A band-filling lower bound for the Hubbard model on the lonsdaleite lattice at n = 3/4

Spin-½ electrons move on an infinite three-dimensional lattice with sites A, B, C and D in each cell. Each cell's bonds, with the far end's cell offset in brackets, are of two types:
  α: A–B, C–D
  β: B–C, C–B(1,0,0), C–B(0,1,0), D–A(0,0,1), D–A(1,0,1), D–A(0,1,1)
Each site has four bonds.

  H = −Σ_bonds t T_ij + Σ_sites U d_i,

with T_ij = Σ_σ (c†_iσ c_jσ + h.c.), n_i = n_i↑ + n_i↓ and d_i = n_i↑ n_i↓. Here t = 1 and U = 12. There are n = 3/4 electrons per site, or 3 per cell, and e is the ground-state energy per site. How well does Pauli's principle for the Hubbard operators bound e?

Bounds are rounded outwards (lower ones down, upper ones up). Gaps and percentages come from the printed numbers.

All sites are equivalent, so a ground state averaged over lattice symmetries and spin rotations has ⟨n_iσ⟩ = 3/8. Split c_σ into ξ_σ = c_σ(1 − n_−σ) and η_σ = c_σ n_−σ. Their mean anticommutators are 5/8 and 3/8, with no cross term. On a site Σ_σ η†η = 2d and ξ†η = 0, so for any μ and λ, H − μN is a quadratic form in (ξ, η). Each level ε of the hopping matrix gives it the block [[ε − μ, ε − λ], [ε − λ, ε − μ + 6]]. Since 0 ≤ A†A ≤ {A, A†} for any sum A of these operators, the matching block of occupations lies between 0 and diag(5/8, 3/8). Its least energy f is the sum of the negative eigenvalues of that diagonal matrix times the form's block. They solve E² − τE + D = 0, with τ the product's trace and D its determinant. With both spins,
  e ≥ 0.75μ + 2 avg f(ε),
where avg is the mean over the levels.

At wave vector k the levels solve ε⁴ − (8 + 4 cos k₁ + 4 cos k₂ + 4 cos(k₁ − k₂))ε² + 16 + 16 cos k₁ + 16 cos k₂ − 6 cos k₃ + 2 cos 2k₁ + 4 cos(k₁ + k₂) − 2 cos(k₁ + k₃) − 2 cos(k₁ − k₃) + 16 cos(k₁ − k₂) + 2 cos 2k₂ − 2 cos(k₂ + k₃) − 2 cos(k₂ − k₃) + 4 cos(2k₁ − k₂) − 2 cos(k₁ − k₂ + k₃) − 2 cos(k₁ − k₂ − k₃) + 4 cos(k₁ − 2k₂) + 2 cos(2k₁ − 2k₂) = 0. Let w sum the products of t over the walks of j steps from A to each site. By j:
    1: 1 on D(−1,0,−1), D(0,−1,−1), D(0,0,−1), B. Σw² = 4.
    2: 4 on A; 1 on C(−1,0,−1), A(−1,0,0), C(−1,0,0), A(−1,1,0), C(0,−1,−1), A(0,−1,0), C(0,−1,0), C(0,0,−1), C, A(0,1,0), A(1,−1,0), A(1,0,0). Σw² = 28.
    3: 7 on 4 sites; 3 on B(0,0,−1); 2 on 9 sites; 1 on 15 sites. Σw² = 256.
    4: 28 on A; 12 on 12 sites; 4 on 6 sites; 3 on A(0,0,−1), A(0,0,1); 2 on 18 sites; 1 on 18 sites. Σw² = 2716.
    5: 64 on 4 sites; 39 on B(0,0,−1); 30 on 9 sites; 19 on 6 sites; 17 on 9 sites; 6 on 9 sites; 5 on 3 sites; 4 on 6 sites; 3 on 19 sites; 2 on 12 sites; 1 on 18 sites. Σw² = 31504.
    6: 256 on A; 141 on 12 sites; 72 on 6 sites; 54 on A(0,0,−1), A(0,0,1); 42 on 18 sites; 27 on 12 sites; 24 on 6 sites; 9 on 12 sites; 6 on 18 sites; 5 on 6 sites; 3 on 36 sites; 2 on 6 sites; 1 on 18 sites. Σw² = 387136.
The moment M_j = avg ε^j is (−1)^j w at the start, and M_2j = Σw². So M_2 = 4, M_4 = 28, M_6 = 256 and M_8 = 2716, and odd ones vanish.

A site's |t| add up to 4, so x = ε/4 lies in [−1, 1], and any polynomial p(x) ≤ f there gives a bound. It suffices that p ≤ 0, p ≤ τ and p² − τp + D ≥ 0, which exact root isolation confirms. The mean of x^j is M_j/4^j, shown rounded where it is long.
  μ = 0.4, λ = −1.4: τ = ε + 1.85, D = 0.5625ε − 0.984375, p = −1.317x² + 1.523x − 0.441, and 0.3 + 2(−0.441 − 1.317 × 0.25) gives e ≥ −1.2405.
  μ = 0.2, λ = −1.4: τ = ε + 2.05, D = 0.65625ε − 0.73125, p = 0.441x⁴ + 0.159x³ − 1.646x² + 1.366x − 0.321, and 0.15 + 2(−0.321 − 1.646 × 0.25 + 0.441 × 0.10938) gives e ≥ −1.2186.
  μ = 0.3, λ = −1.3: τ = ε + 1.95, D = 0.65625ε − 0.796875, p = −0.041x⁶ + 0.118x⁵ + 0.505x⁴ − 0.023x³ − 1.684x² + 1.475x − 0.351, and 0.225 + 2(−0.351 − 1.684 × 0.25 + 0.505 × 0.10938 − 0.041 × 0.0625) gives e ≥ −1.2137.
For the last, with each entry rounded from its exact value:
ε | τ | D | roots | f | p
−4 | −2.050 | −3.422 | −3.140, 1.090 | −3.140 | −3.141
−3 | −1.050 | −2.766 | −2.269, 1.219 | −2.269 | −2.270
−2 | −0.050 | −2.109 | −1.478, 1.428 | −1.478 | −1.479
−1 | 0.950 | −1.453 | −0.821, 1.771 | −0.821 | −0.823
0 | 1.950 | −0.797 | −0.347, 2.297 | −0.347 | −0.351
1 | 2.950 | −0.141 | −0.047, 2.997 | −0.047 | −0.086
2 | 3.950 | 0.516 | 0.135, 3.815 | 0 | −0.003
3 | 4.950 | 1.172 | 0.249, 4.701 | 0 | −0.021
4 | 5.950 | 1.828 | 0.325, 5.625 | 0 | −0.001

Upper bounds come from trial states. Uncorrelated sites, filled at random so as to minimize just the on-site terms, have energy 0. A Hartree–Fock state (local spins up to 0.46, a net spin of 0.13 per site, densities that differ by up to 0.45 on equivalent sites) gives e ≤ −0.6521. Separate rods holding 3/4 of the bonds, in matrix-product states of bond dimension 120, give e ≤ −0.7276. A gap is the distance from a lower bound to −0.7276, relative to the energy 0.7276 gained over the uncorrelated sites.

Higher degrees use longer walks:
highest degree allowed | μ | λ | lower bound | gap | seconds
2 | 0.4 | −1.4 | −1.2405 | 70% | 0.2
4 | 0.2 | −1.4 | −1.2186 | 67% | 0.2
6 | 0.3 | −1.3 | −1.2137 | 67% | 0.2
8 | 0.27 | −1.3 | −1.2040 | 65% | 0.3
12 | 0.25 | −1.29 | −1.1988 | 65% | 0.3
16 | 0.25 | −1.29 | −1.1966 | 64% | 0.4
24 | 0.25 | −1.28 | −1.1940 | 64% | 0.8

Bounding the two parts of H separately gives −1.6306 for the free band (at degree 24) and 0 for the on-site term, a gap of 124%. The table's last row closes 48% of that. With λ = μ, so that no multiple of ξ†η = 0 is added to H − μ Σ c†c, degree 24 gives −1.3824 in place of −1.1940.

Anderson's bound instead spreads one cell of H − μN over equivalent terms of an operator h on the sites A000 B000 C000 D000 B010 B100, numbered from 1, and takes its lowest level over all particle numbers. Sites are named by position, so B100 is site B of cell (1,0,0). The best weights, at μ = 1.34, round to
  h = −0.36 T_12 − 1.64 T_34 − 2.25 T_23 − 3.75(T_35 + T_36)/2 + 1.4 d_1 + 7.38 d_2 + 28.34 d_3 + 2.76 d_4 + 8.12(d_5 + d_6)/2 − 0.14 n_1 − 0.76 n_2 − 3.54 n_3 − 0.19 n_4 − 0.73(n_5 + n_6)/2.
With 0, 1, 2, … electrons the lowest levels are about 0.00, −6.15, −8.52, −8.907, −8.951, −8.951, −8.47, −7.09, −4.44, −0.98, 3.58, 11.77, 37.28. The proved minimum gives e ≥ [−8.9513 + 1.34 × 3]/4 ≥ −1.2329. A separate certificate, not shown, has less rounded coefficients, and its own minimum over all particle numbers gives −1.2328.
Below, U varies, and new upper bounds are from mean-field states.
U | separate parts | degree 24 | cluster | upper bound
3 | −1.6306 | −1.3848 | −1.6207 | −1.1923
6 | −1.6306 | −1.2839 | −1.4303 | −0.8470
12 | −1.6306 | −1.1940 | −1.2328 | −0.7276
24 | −1.6306 | −1.1314 | −1.0839 | −0.6260
48 | −1.6306 | −1.0941 | −0.9893 | −0.6260
The cluster beats the degree-24 bound at U = 24 and 48.

Result: −1.1940 ≤ e ≤ −0.7276, a gap of 64%. The lower bound comes from band filling at degree 24, by a separate certificate that is not shown. The best mean-field energy found, −0.6521, is too high by 0.0755 to 0.5419.